Grand potential of free fermions on the corner-sharing octahedral lattice with two types of bond at T = 1

The infinite corner-sharing octahedral lattice has sites A, B and C in each cell (r₁,r₂,r₃). With a bare letter meaning cell 0, the bonds of type 1 are the translates of A–B, A–B(−1,0,0), A–B(0,0,−1), A–B(−1,0,−1), A–C, A–C(0,−1,0), A–C(0,0,−1) and A–C(0,−1,−1); those of type 2 are the translates of B–C, B–C(1,0,0), B–C(0,−1,0) and B–C(1,−1,0). Spinless fermions hop with the one-particle matrix h, whose elements are −1 on type 1 and −2 on type 2, at zero chemical potential. With Boltzmann's constant 1, bound W = −T ln 2 − Ω, where Ω is the grand potential per site.

Bounds are rounded outwards (lower ones down, upper ones up), and the gaps between them come from the printed numbers.

Over h's eigenvalues ε, Ω = ⟨ε⟩/2 − T⟨ln 2cosh(ε/2T)⟩. So W is the mean of g(x) = ln cosh((1/2)√x) over the spectrum of x = h². As a sum of T ln(1 + x/ν²) over Matsubara frequencies ν, g has derivatives of alternating sign. The absolute entries of h map the site weights (3, 4, 4) to (32, 44, 44), at most 11 times as much, so x ≤ 121.

Summing the squares in a row of hᵏ gives the diagonal of h²ᵏ.
At A, h²: 8×1² = 8; h⁴: 8² + 10×4² + 20×2² + 8×1² = 312; h⁶: 8×39² + 32² + 6×16² + 16×15² + 8×11² + 12×8² + 8×5² + 24×4² + 24×1² = 20672.
At B and C, h²: 4×2² + 4×1² = 20; h⁴: 20² + 2×10² + 2×8² + 8×4² + 14×2² + 12×1² = 924; h⁶: 4×96² + 4×39² + 32² + 8×28² + 6×16² + 8×15² + 8×12² + 4×11² + 16×8² + 4×5² + 16×4² + 16×2² + 12×1² = 56672.

For k = 0, 1, …, the moments mₖ = ⟨xᵏ⟩ begin 1, 16, 720, 44672, 3281040, 268523136, 23683010176, 2202895365120. The means of (121 − x)xᵏ begin 105, 1216, 42448, 2124272, 128482704, 8808289280.

A Gauss, Radau or Lobatto rule replaces the spectrum by a few weighted nodes with the same moments up to order K, fixing none, one or both ends of x's range as nodes. The others are the roots of a polynomial that is orthogonal under the weight which vanishes at those ends. The rule integrates a Hermite interpolant of g, whose remainder has one sign, so rules with a node at 0 give lower bounds and the others upper bounds.
K = 1: Lobatto gives (105/121) g(0) + (16/121) g(121), so W ≥ 0.635.
   Gauss gives g(16), so W ≤ 1.326.
K = 2: Radau gives (29/45) g(0) + (16/45) g(45), so W ≥ 0.946.
   Radau gives 0.9596 g(1216/105) + 0.04039 g(121) ≈ 0.9991 + 0.1941, so W ≤ 1.194.
K = 3: Lobatto gives 0.5799 g(0) + 0.4046 g(2653/76) + 0.01550 g(121) ≈ 0 + 0.9159 + 0.0745, so W ≥ 0.990.
   Gauss, from the roots of 29x² − 2072x + 12272, gives 0.837663 g(6.51726) + 0.162337 g(64.9310) ≈ 0.551 + 0.542, so W ≤ 1.093.
K = 4: Radau, from the roots of 767x² − 79425x + 1432661, gives 0.4984 g(0) + 0.42560 g(23.265) + 0.07596 g(80.29) ≈ 0 + 0.7348 + 0.2877, so W ≥ 1.022.
   Radau, from the roots of 186149x² − 10714487x + 48830128, gives 0.7797 g(4.990) + 0.21255 g(52.569) + 0.007732 g(121) ≈ 0.4098 + 0.6234 + 0.0372, so W ≤ 1.071.
K = 5: Lobatto, from the roots of x² − 84.56x + 1205, gives 0.4536 g(0) + 0.4254 g(18.14) + 0.1165 g(66.42) + 0.004515 g(121) ≈ 0 + 0.6170 + 0.3940 + 0.0217, so W ≥ 1.032.
   Gauss, from the roots of 714101x³ − 96066928x² + 2914271487x − 9360475504, gives 0.7099 g(3.636) + 0.2519 g(39.41) + 0.03816 g(91.49) ≈ 0.283 + 0.617 + 0.156, so W ≤ 1.056.

Gaps are relative to the last row's midpoint, W ≈ 1.04, and some odd K are skipped.
K | W ≥ | W ≤ | gap/W
6 | 1.039 | 1.051 | 1.2%
7 | 1.0415 | 1.0472 | 0.55%
8 | 1.0430 | 1.0460 | 0.29%
10 | 1.04399 | 1.04478 | 0.076%
12 | 1.04424 | 1.04447 | 0.022%
14 | 1.044317 | 1.044378 | 0.0059%
These rules and 14 exact moments took 0.4 s. The high-temperature series begins 2 − 15/4 + 698/45 − 11067/128 ≈ −72.70, with growing terms. Over a range of T, K = 8 gives:
T | W ≥ | W ≤
4 | 0.452782 | 0.452783
2 | 0.748093 | 0.748124
1 | 1.0430 | 1.0460
1/2 | 1.250 | 1.279
1/4 | 1.363 | 1.436

The derivatives of ½√x tanh(√x/2T) and of √x alternate too. At K = 14, the first gives the energy −1.42603 ≤ ⟨H − μN⟩ ≤ −1.42548 per site, hence for the entropy s = (⟨H − μN⟩ − Ω)/T, 0.31143 ≤ s ≤ 0.31205. The second gives −1.578 ≤ Ω ≤ −1.518 at T = 0.